Bazley against Temple for masses 3/2, 1 and 20 and charges −1/2, −1 and 3

In the 3D continuum (ħ = 1), three particles with masses 3/2, 1 and 20 and charges −1/2, −1 and 3 have
H = p₁²/3 + p₂²/2 + p₃²/40 + 1/(2r₁₂) − 3/(2r₁₃) − 3/r₂₃.
E is the bottom of the spectrum at zero total momentum.

Final and intermediate bounds are rounded outwards (lower ones down, upper ones up), with the masses around a fixed centre rounded up. Gaps come from the printed bounds.

1. Bazley's projection. Since p₃² = (p₁ + p₂)² = −p₁²/2 + p₂²/3 + (2/3)((3/2)p₁ + p₂)², the kinetic energy is at least that of masses 1.56 and 0.984 around a fixed centre. Without 1/(2r₁₂) the ground state is exp(−2.34r₁₃ − 2.952r₂₃), at −1.755 − 4.428 = −6.183, and the next level is 1.31625 higher. That alone gives E ≥ −6.183. The bare ground state has ⟨r₁₂⟩ = 3/4.68 + 3/5.904 − (3·2.34² + 7·2.34·2.952 + 3·2.952²)/(2·5.292³) ≤ 0.8425, so by Cauchy–Schwarz 1/(2r₁₂) is at least (1/2)/0.8425 times its projector. That lifts this one state and leaves the next level where it is.
E ≥ −6.183 + min((1/2)/0.8425, 1.31625) ≥ −5.5896. It also shows that H's second level is at least −4.8668.

2. Unscreened exponents. For ψ = exp(−2.09r₁₃ − 2.86r₂₃),
Hψ/ψ = −7031431/1200000 − 13/(6000r₁₃) + 0.003/r₂₃ + 1/(2r₁₂) − 0.29887·cos θ, with θ the angle at 3.
1/r₁₃ has mean and standard deviation 2.09, and 1/r₂₃ has 2.86; cos θ has mean 0 and variance 1/3. These are independent. Particle 2's cloud has the potential 1/r − (2.86 + 1/r)e^(−5.72r), and ⟨1/r₁₂²⟩ = ∫k dk/((1 + k²/17.4724)(1 + k²/32.7184))².
⟨1/r₁₂⟩ = 2.09·2.86·(2.09² + 3·2.09·2.86 + 2.86²)/4.95³ ≈ 1.50214
⟨1/r₁₂²⟩ = 2·5.9774²·12.5477/3.8115² − 8·5.9774⁴·ln(2.86/2.09)/3.8115³ ≈ 3.86962, so Var(1/r₁₂) ≈ 1.6132
⟨1/(r₁₂r₁₃)⟩ = 2.09²·2.86·7.81/4.95² ≈ 3.98198, so their covariance is about 0.84251
⟨1/(r₁₂r₂₃)⟩ = 2.86²·2.09·7.04/4.95² ≈ 4.91180, so their covariance is about 0.61568
⟨cos θ/r₁₂⟩ = 5.9774²/4.95³ ≈ 0.29458
H's mean is −7031431/1200000 − (13/6000)·2.09 + 0.003·2.86 + (1/2)·1.50214, between −5.1045 and −5.1044, so E ≤ −5.1044. Its variance, about ((13/6000)·2.09)² + (0.003·2.86)² + 0.29887²/3 + (1/4)·1.6132 − (13/6000)·0.84251 + 0.003·0.61568 − 0.29887·0.29458, is at most 0.3452.
Temple's inequality, mean − variance/(second level − mean), gives E ≥ −5.1045 − 0.3452/(5.1044 − 4.8668) ≥ −6.5574.

3. Screened exponents. For ψ = exp(−1.7r₁₃ − 2.8r₂₃),
Hψ/ψ = −61819/12000 − 169/(600r₁₃) − 0.06/r₂₃ + 1/(2r₁₂) − 0.238·cos θ.
1/r₁₃ has mean and standard deviation 1.7, and 1/r₂₃ has 2.8.
⟨1/r₁₂⟩ = 1.7·2.8·(1.7² + 3·1.7·2.8 + 2.8²)/4.5³ ≈ 1.306421
⟨1/r₁₂²⟩ = 2·4.76²·10.73/4.95² − 8·4.76⁴·ln(2.8/1.7)/4.95³ ≈ 2.947749, so Var(1/r₁₂) ≈ 1.2410
⟨1/(r₁₂r₁₃)⟩ = 1.7²·2.8·7.3/4.5² ≈ 2.917116, so their covariance is about 0.69620
⟨1/(r₁₂r₂₃)⟩ = 2.8²·1.7·6.2/4.5² ≈ 4.080672, so their covariance is about 0.42269
⟨cos θ/r₁₂⟩ = 4.76²/4.5³ ≈ 0.24864
H's mean is −61819/12000 − (169/600)·1.7 − 0.06·2.8 + (1/2)·1.306421, between −5.1453 and −5.1452, so E ≤ −5.1452. Its variance, about ((169/600)·1.7)² + (0.06·2.8)² + 0.238²/3 + (1/4)·1.2410 − (169/600)·0.69620 − 0.06·0.42269 − 0.238·0.24864, is at most 0.3061.
Temple's inequality gives E ≥ −5.1453 − 0.3061/(5.1452 − 4.8668) ≥ −6.2448.

4. Retuned exponents, aimed at Temple's bound. For ψ = exp(−1.87r₁₃ − 2.82r₂₃),
Hψ/ψ = −6513679/1200000 − 959/(6000r₁₃) − 0.039/r₂₃ + 1/(2r₁₂) − 0.26367·cos θ.
1/r₁₃ has mean and standard deviation 1.87, and 1/r₂₃ has 2.82.
⟨1/r₁₂⟩ = 1.87·2.82·(1.87² + 3·1.87·2.82 + 2.82²)/4.69³ ≈ 1.393957
⟨1/r₁₂²⟩ = 2·5.2734²·11.4493/4.4555² − 8·5.2734⁴·ln(2.82/1.87)/4.4555³ ≈ 3.343525, so Var(1/r₁₂) ≈ 1.4004
⟨1/(r₁₂r₁₃)⟩ = 1.87²·2.82·7.51/4.69² ≈ 3.366872, so their covariance is about 0.76017
⟨1/(r₁₂r₂₃)⟩ = 2.82²·1.87·6.56/4.69² ≈ 4.435044, so their covariance is about 0.50409
⟨cos θ/r₁₂⟩ = 5.2734²/4.69³ ≈ 0.26956
H's mean is −6513679/1200000 − (959/6000)·1.87 − 0.039·2.82 + (1/2)·1.393957, between −5.1400 and −5.1399, so E ≤ −5.1399. Its variance, about ((959/6000)·1.87)² + (0.039·2.82)² + 0.26367²/3 + (1/4)·1.4004 − (959/6000)·0.76017 − 0.039·0.50409 − 0.26367·0.26956, is at most 0.2625.
Temple's inequality gives E ≥ −5.1400 − 0.2625/(5.1399 − 4.8668) ≥ −6.1012.

Result: −5.5896 ≤ E ≤ −5.1452. Relative to the trial state's total binding, 5.1452, the gaps are 20.2% (no repulsion), 8.6% (Bazley), 27.4% (Temple, unscreened exponents), 21.4% (Temple, screened exponents) and 18.6% (Temple, retuned exponents). A large basis gives −5.1566 (uncertified), 0.433 above the lower bound and 0.0114 below the upper. By Eckart's inequality, the ground state's weight in exp(−1.7r₁₃ − 2.8r₂₃) is at least (5.1452 − 4.8668)/(5.5896 − 4.8668) ≥ 0.38.

Second case. Three particles with masses 3/2, 1 and 20 and charges −3/4, −1 and 3 have
H = p₁²/3 + p₂²/2 + p₃²/40 + 3/(4r₁₂) − 9/(4r₁₃) − 3/r₂₃.

1. Bazley's projection. Since p₃² = (p₁ + p₂)² = p₁²/10 − p₂²/9 + (10/9)(0.9p₁ + p₂)², the kinetic energy is at least that of masses 1.49 and 1.01 around a fixed centre. Without 3/(4r₁₂) the ground state is exp(−3.3525r₁₃ − 3.03r₂₃), at −3.7715625 − 4.545 = −8.3165625, and the next level is 2.828671875 higher. That alone gives E ≥ −8.317. The bare ground state has ⟨r₁₂⟩ = 3/6.705 + 3/6.06 − (3·3.3525² + 7·3.3525·3.03 + 3·3.03²)/(2·6.3825³) ≤ 0.6880, so by Cauchy–Schwarz 3/(4r₁₂) is at least (3/4)/0.6880 times its projector.
E ≥ −8.3165625 + min((3/4)/0.6880, 2.828671875) ≥ −7.227. It also shows that H's second level is at least −5.488.

2. Unscreened exponents. For ψ = exp(−3.14r₁₃ − 2.86r₂₃),
Hψ/ψ = −1174097/150000 + 1/(3000r₁₃) + 0.003/r₂₃ + 3/(4r₁₂) − 0.44902·cos θ, with θ the angle at 3.
1/r₁₃ has mean and standard deviation 3.14, and 1/r₂₃ has 2.86; cos θ has mean 0 and variance 1/3. These are independent. Particle 2's cloud has the potential 1/r − (2.86 + 1/r)e^(−5.72r), and ⟨1/r₁₂²⟩ = ∫k dk/((1 + k²/39.4384)(1 + k²/32.7184))².
⟨1/r₁₂⟩ = 3.14·2.86·(3.14² + 3·3.14·2.86 + 2.86²)/6³ ≈ 1.87010
⟨1/r₁₂²⟩ = 2·8.9804²·18.0392/1.68² − 8·8.9804⁴·ln(3.14/2.86)/1.68³ ≈ 5.97129, so Var(1/r₁₂) ≈ 2.4740
⟨1/(r₁₂r₁₃)⟩ = 3.14²·2.86·8.86/6² ≈ 6.93995, so their covariance is about 1.0678
⟨1/(r₁₂r₂₃)⟩ = 2.86²·3.14·9.14/6² ≈ 6.52087, so their covariance is about 1.1724
⟨cos θ/r₁₂⟩ = 8.9804²/6³ ≈ 0.37337
H's mean is −1174097/150000 + (1/3000)·3.14 + 0.003·2.86 + (3/4)·1.87010, between −6.416 and −6.415, so E ≤ −6.415. Its variance, about ((1/3000)·3.14)² + (0.003·2.86)² + 0.44902²/3 + (9/16)·2.4740 + 0.0005·1.0678 + 0.0045·1.1724 − 0.67353·0.37337, is at most 1.214.
Temple's inequality, mean − variance/(second level − mean), gives E ≥ −6.416 − 1.214/(6.415 − 5.488) ≥ −7.726.

3. Screened exponents. For ψ = exp(−2.8r₁₃ − 2.6r₂₃),
Hψ/ψ = −763/120 − 73/(300r₁₃) − 0.27/r₂₃ + 3/(4r₁₂) − 0.364·cos θ.
1/r₁₃ has mean and standard deviation 2.8, and 1/r₂₃ has 2.6.
⟨1/r₁₂⟩ = 2.8·2.6·(2.8² + 3·2.8·2.6 + 2.6²)/5.4³ ≈ 1.684723
⟨1/r₁₂²⟩ = 2·7.28²·14.6/1.08² − 8·7.28⁴·ln(2.8/2.6)/1.08³ ≈ 4.845346, so Var(1/r₁₂) ≈ 2.0071
⟨1/(r₁₂r₁₃)⟩ = 2.8²·2.6·8/5.4² ≈ 5.592318, so their covariance is about 0.87509
⟨1/(r₁₂r₂₃)⟩ = 2.6²·2.8·8.2/5.4² ≈ 5.322689, so their covariance is about 0.94241
⟨cos θ/r₁₂⟩ = 7.28²/5.4³ ≈ 0.33657
H's mean is −763/120 − (73/300)·2.8 − 0.27·2.6 + (3/4)·1.684723, between −6.479 and −6.478, so E ≤ −6.478. Its variance, about ((73/300)·2.8)² + (0.27·2.6)² + 0.364²/3 + (9/16)·2.0071 − 0.365·0.87509 − 0.405·0.94241 − 0.546·0.33657, is at most 1.246.
Temple's inequality gives E ≥ −6.479 − 1.246/(6.478 − 5.488) ≥ −7.738.

4. Retuned exponents, aimed at Temple's bound. For ψ = exp(−3r₁₃ − 2.73r₂₃),
Hψ/ψ = −7.1377725 − 0.1/r₁₃ − 0.1335/r₂₃ + 3/(4r₁₂) − 0.4095·cos θ.
1/r₁₃ has mean and standard deviation 3, and 1/r₂₃ has 2.73.
⟨1/r₁₂⟩ = 3·2.73·(3² + 3·3·2.73 + 2.73²)/5.73³ ≈ 1.785856
⟨1/r₁₂²⟩ = 2·8.19²·16.4529/1.5471² − 8·8.19⁴·ln(3/2.73)/1.5471³ ≈ 5.445457, so Var(1/r₁₂) ≈ 2.2562
⟨1/(r₁₂r₁₃)⟩ = 3²·2.73·8.46/5.73² ≈ 6.330912, so their covariance is about 0.97334
⟨1/(r₁₂r₂₃)⟩ = 2.73²·3·8.73/5.73² ≈ 5.944996, so their covariance is about 1.0696
⟨cos θ/r₁₂⟩ = 8.19²/5.73³ ≈ 0.35654
H's mean is −7.1377725 − 0.1·3 − 0.1335·2.73 + (3/4)·1.785856, between −6.463 and −6.462, so E ≤ −6.462. Its variance, about (0.1·3)² + (0.1335·2.73)² + 0.4095²/3 + (9/16)·2.2562 − 0.15·0.97334 − 0.20025·1.0696 − 0.61425·0.35654, is at most 0.9687.
Temple's inequality gives E ≥ −6.463 − 0.9687/(6.462 − 5.488) ≥ −7.458.

Result: −7.227 ≤ E ≤ −6.478. Relative to the trial state's total binding, 6.478, the gaps are 28.4% (no repulsion), 11.6% (Bazley), 19.3% (Temple, unscreened exponents), 19.5% (Temple, screened exponents) and 15.1% (Temple, retuned exponents). A large basis gives −6.507 (uncertified). By Eckart's inequality, the ground state's weight in exp(−2.8r₁₃ − 2.6r₂₃) is at least (6.478 − 5.488)/(7.227 − 5.488) ≥ 0.56.